Handy–Bessis bounds for the potential 1/r + 0.5r (four dimensions, ℓ = 2)

A particle in four dimensions has H = ½p² + V(r), with V = 1/r + 0.5r and ħ = m = 1. Its angular momentum is ℓ = 2. Bound the lowest level of this sector, E₀.

Bounds, including derived ones, are rounded outwards (lower ones down, upper ones up). Widths and widening factors come from the printed numbers.

The reduced radial function u obeys −0.5u″ + Uu = Eu, with U = 4.375r⁻² + r⁻¹ + 0.5r, and vanishes at the origin like r^(7/2). The lowest state has no node, so μₜ = ∫rᵗ Gu dr, with G = r^(7/2), are the moments of a positive measure. For a test function Gh, (H − E)Gh = GR with
  R = −0.5h″ − 3.5r⁻¹h′ + (0.5r + r⁻¹ − E)h.
At E = E₀, ∫GRu dr = 0. Taking h = rᵗ gives
  0.5μₜ₊₁ − Eμₜ + μₜ₋₁ − 0.5t(t + 6)μₜ₋₂ = 0
With μ₀ = 1, in terms of E and μ₁,
  μ₋₁ = E − 0.5μ₁
  μ₂ = −2 + 7E − 3.5μ₁ + 2Eμ₁
  μ₃ = 16 − 4E + 14E² − 2μ₁ − 7Eμ₁ + 4E²μ₁
  μ₄ = 4 + 18E − 8E² + 28E³ + 34μ₁ − 8Eμ₁ − 14E²μ₁ + 8E³μ₁
  μ₅ = −112 + 296E + 8E² − 16E³ + 56E⁴ − 136μ₁ + 162Eμ₁ − 24E²μ₁ − 28E³μ₁ + 16E⁴μ₁

Their Hankel matrix must be positive, also when weighted by r⁻¹. For instance,
  μ₂ − μ₁² = −2 + 7E − 3.5μ₁ + 2Eμ₁ − μ₁² ≥ 0
  μ₁μ₃ − μ₂² = −4 + 28E − 49E² + 2μ₁ + 53Eμ₁ − 14E²μ₁ − 14.25μ₁² + 7Eμ₁² ≥ 0
Where that fails, some h has R > 0, which the integral above forbids at E₀. At E = 2.57,
  h = r⁵ + 100r⁴ − 3000r³ + 31000r² − 141000r + 242200
  h′ = 5r⁴ + 400r³ − 9000r² + 62000r − 141000
  h″ = 20r³ + 1200r² − 18000r + 62000
  R = 0.5r⁶ + 47.43r⁵ − 1756r⁴ + 23282.5r³ − 155170r² + 554970r − 1011454 + 735700r⁻¹
R is positive for r > 0, with minimum 64 at r ≈ 5.35. As h > 0 too, the local energy E + R/h exceeds E, and E₀ > 2.57 (Barta).
At E = 2.8,
  h = r⁷ + 1000r⁶ − 35000r⁵ + 480000r⁴ − 3220000r³ + 10200000r² − 9400000r − 12100000
  h′ = 7r⁶ + 6000r⁵ − 175000r⁴ + 1920000r³ − 9660000r² + 20400000r − 9400000
  h″ = 42r⁵ + 30000r⁴ − 700000r³ + 5760000r² − 19320000r + 20400000
  R = 0.5r⁸ + 497.2r⁷ − 20299r⁶ + 338954.5r⁵ − 3025000r⁴ + 15558500r³ − 46080000r² + 73940000r − 57120000 + 20800000r⁻¹
R is positive for r > 0, with minimum 4000 at r ≈ 6.21. Here h changes sign at r ≈ 5.78. Kept only where h < 0, so that hR < 0, the test function is a trial state of energy below E, so E₀ < 2.8.
The table has the best bounds found as more moments are used, each with an exactly checked h. Diagonalization guides the search for E. The interval's width is relative to the first excitation energy in this sector, E₁ − E₀ ≈ 0.623.

moments up to | matrix size | E₀ | width | seconds
r² | 2 | ≥ 1.40 | — | 0.03
r⁴ | 3 | ≥ 2.31 | — | 0.04
r⁶ | 4 | [2.60, 3.72] | 1.8 | 0.06
r⁸ | 5 | [2.645, 2.77] | 0.20 | 0.05
r¹⁰ | 6 | [2.647, 2.671] | 0.039 | 0.06
r¹² | 7 | [2.6606, 2.6657] | 0.0082 | 0.07
r¹⁴ | 8 | [2.66432, 2.6657] | 0.0022 | 0.09
r¹⁶ | 9 | [2.664578, 2.66479] | 3.4×10⁻⁴ | 0.1
r²⁰ | 11 | [2.664614, 2.6646216] | 1.2×10⁻⁵ | 0.1
r²⁴ | 13 | [2.66461999, 2.66462021] | 3.5×10⁻⁷ | 0.2
r²⁸ | 15 | [2.664620043, 2.664620050] | 1.1×10⁻⁸ | 0.3

With moments up to r¹⁰: leaving out the matrix weighted by r⁻¹ widens the interval to [2.647, 2.687], by a factor of 1.7. Any positive factor may multiply both the measure and the test function, which changes the recursion. With moments up to r¹⁰, and factors scaled to the diagonalized state's size:

factor | E₀ | width
exp(−0.5r) | [2.6635, 2.6682] | 0.0075
exp(−r) | [2.6635, 2.66494] | 0.0023
exp(−3r) | [2.6633, 2.66504] | 0.0028

With the factor exp(−r),
  R = −0.5h″ + (1 − 3.5r⁻¹)h′ + (0.5r − 0.5 + 4.5r⁻¹ − E)h
  0.5μₜ₊₁ − [0.5 + E]μₜ + 0.5(2t + 9)μₜ₋₁ − 0.5t(t + 6)μₜ₋₂ = 0
At E = 2.6625,
  h = r⁷ − 26r⁶ + 250r⁵ − 990r⁴ + 850r³ + 1970r² + 2960r + 4770
  h′ = 7r⁶ − 156r⁵ + 1250r⁴ − 3960r³ + 2550r² + 3940r + 2960
  h″ = 42r⁵ − 780r⁴ + 5000r³ − 11880r² + 5100r + 3940
  R = 0.5r⁸ − 16.1625r⁷ + 218.725r⁶ − 1604.125r⁵ + 6866.875r⁴ − 16993.125r³ + 21424.875r² − 5646r − 14565.125 + 11105r⁻¹
R is positive for r > 0, with minimum 4.6 at r ≈ 3.15. Also h > 0, so E₀ > 2.6625.
At E = 2.68,
  h = r⁵ − 21r⁴ + 146r³ − 310r² − 190r + 20
  h′ = 5r⁴ − 84r³ + 438r² − 620r − 190
  h″ = 20r³ − 252r² + 876r − 620
  R = 0.5r⁶ − 13.68r⁵ + 149.28r⁴ − 825.28r³ + 2405.8r² − 3371.8r + 1371.4 + 755r⁻¹
R is positive for r > 0, with minimum 1.0 at r ≈ 2.31. Here h changes sign at r ≈ 0.0920 and 7.27, so E₀ < 2.68.

moments up to | E₀ with this factor | width | seconds
r² | ≥ 2.49 | — | 0.02
r⁴ | [2.58, 2.82] | 0.39 | 0.03
r⁶ | [2.635, 2.676] | 0.066 | 0.03
r⁸ | [2.6631, 2.674] | 0.017 | 0.04
r¹⁰ | [2.6635, 2.66494] | 0.0023 | 0.06
r¹² | [2.66456, 2.66470] | 2.2×10⁻⁴ | 0.07
r¹⁴ | [2.6646165, 2.664643] | 4.3×10⁻⁵ | 0.07
r¹⁶ | [2.6646165, 2.6646209] | 7.1×10⁻⁶ | 0.09
r²⁰ | [2.664620038, 2.664620091] | 8.5×10⁻⁸ | 0.1

Together, these bounds put E₀ in [2.664620043, 2.664620050].

Perturbation theory about the Coulomb potential −3.5/r, whose lowest state is r^(7/2) exp(−r), multiplies that state by 1 + h₁ + h₂ + …, with
  h₁ = (36r − 7r²)/28
  h₂ = (3699r² − 1316r³ + 147r⁴)/4704
Its partial sums, of the terms as rounded, compare with the best bounds on E₀ as follows.

order | energy term | sum | (sum − nearer bound)/(E₁ − E₀)
0 and 1 | 39/14 ≈ 2.786 | 2.786 | 0.19
2 | −99/196 ≈ −0.505 | 2.281 | −0.62
3 | 1899/784 ≈ 2.422 | 4.703 | 3.3
4 | ≈ −16.033 | −11.330 | −22

Let E* be the lowest level for ℓ = 3. With test functions r^(9/2) exp(−r) h,
  R = −0.5h″ + (1 − 4.5r⁻¹)h′ + (0.5r − 0.5 + 5.5r⁻¹ − E)h
  0.5μₜ₊₁ − [0.5 + E]μₜ + 0.5(2t + 11)μₜ₋₁ − 0.5t(t + 8)μₜ₋₂ = 0
  μ₋₁ = (1 + 2E − μ₁)/11
  μ₂ = (−134 + 18E + 2μ₁ + 22Eμ₁)/11
  μ₃ = (86 − 250E + 36E² − 163μ₁ + 26Eμ₁ + 44E²μ₁)/11
At E = 2.997,
  h = r⁷ − 20r⁶ + 40r⁵ + 1800r⁴ − 16500r³ + 50800r² − 47600r + 46600
  h′ = 7r⁶ − 120r⁵ + 200r⁴ + 7200r³ − 49500r² + 101600r − 47600
  h″ = 42r⁵ − 600r⁴ + 800r³ + 21600r² − 99000r + 101600
  R = 0.5r⁸ − 13.497r⁷ + 102.44r⁶ + 477.62r⁵ − 13284.6r⁴ + 98900.5r³ − 384897.6r² + 843007.2r − 980360.2 + 470500r⁻¹
R is positive for r > 0, with minimum 5.2 at r ≈ 3.76. Also h > 0, so E* > 2.997.
At E = 3.014,
  h = r⁵ − 20r⁴ + 130r³ − 213r² − 470r + 350
  h′ = 5r⁴ − 80r³ + 390r² − 426r − 470
  h″ = 20r³ − 240r² + 780r − 426
  R = 0.5r⁶ − 13.514r⁵ + 145.78r⁴ − 785.82r³ + 2098.482r² − 1915.92r − 2154.9 + 4040r⁻¹
R is positive for r > 0, with minimum 0.73 at r ≈ 2.78. Here h changes sign at r ≈ 0.628 and 7.00, so E* < 3.014.
Moments up to r²⁰ put E* in [3.000559081, 3.00055919], and E* − E₀ in [0.335939031, 0.335939147].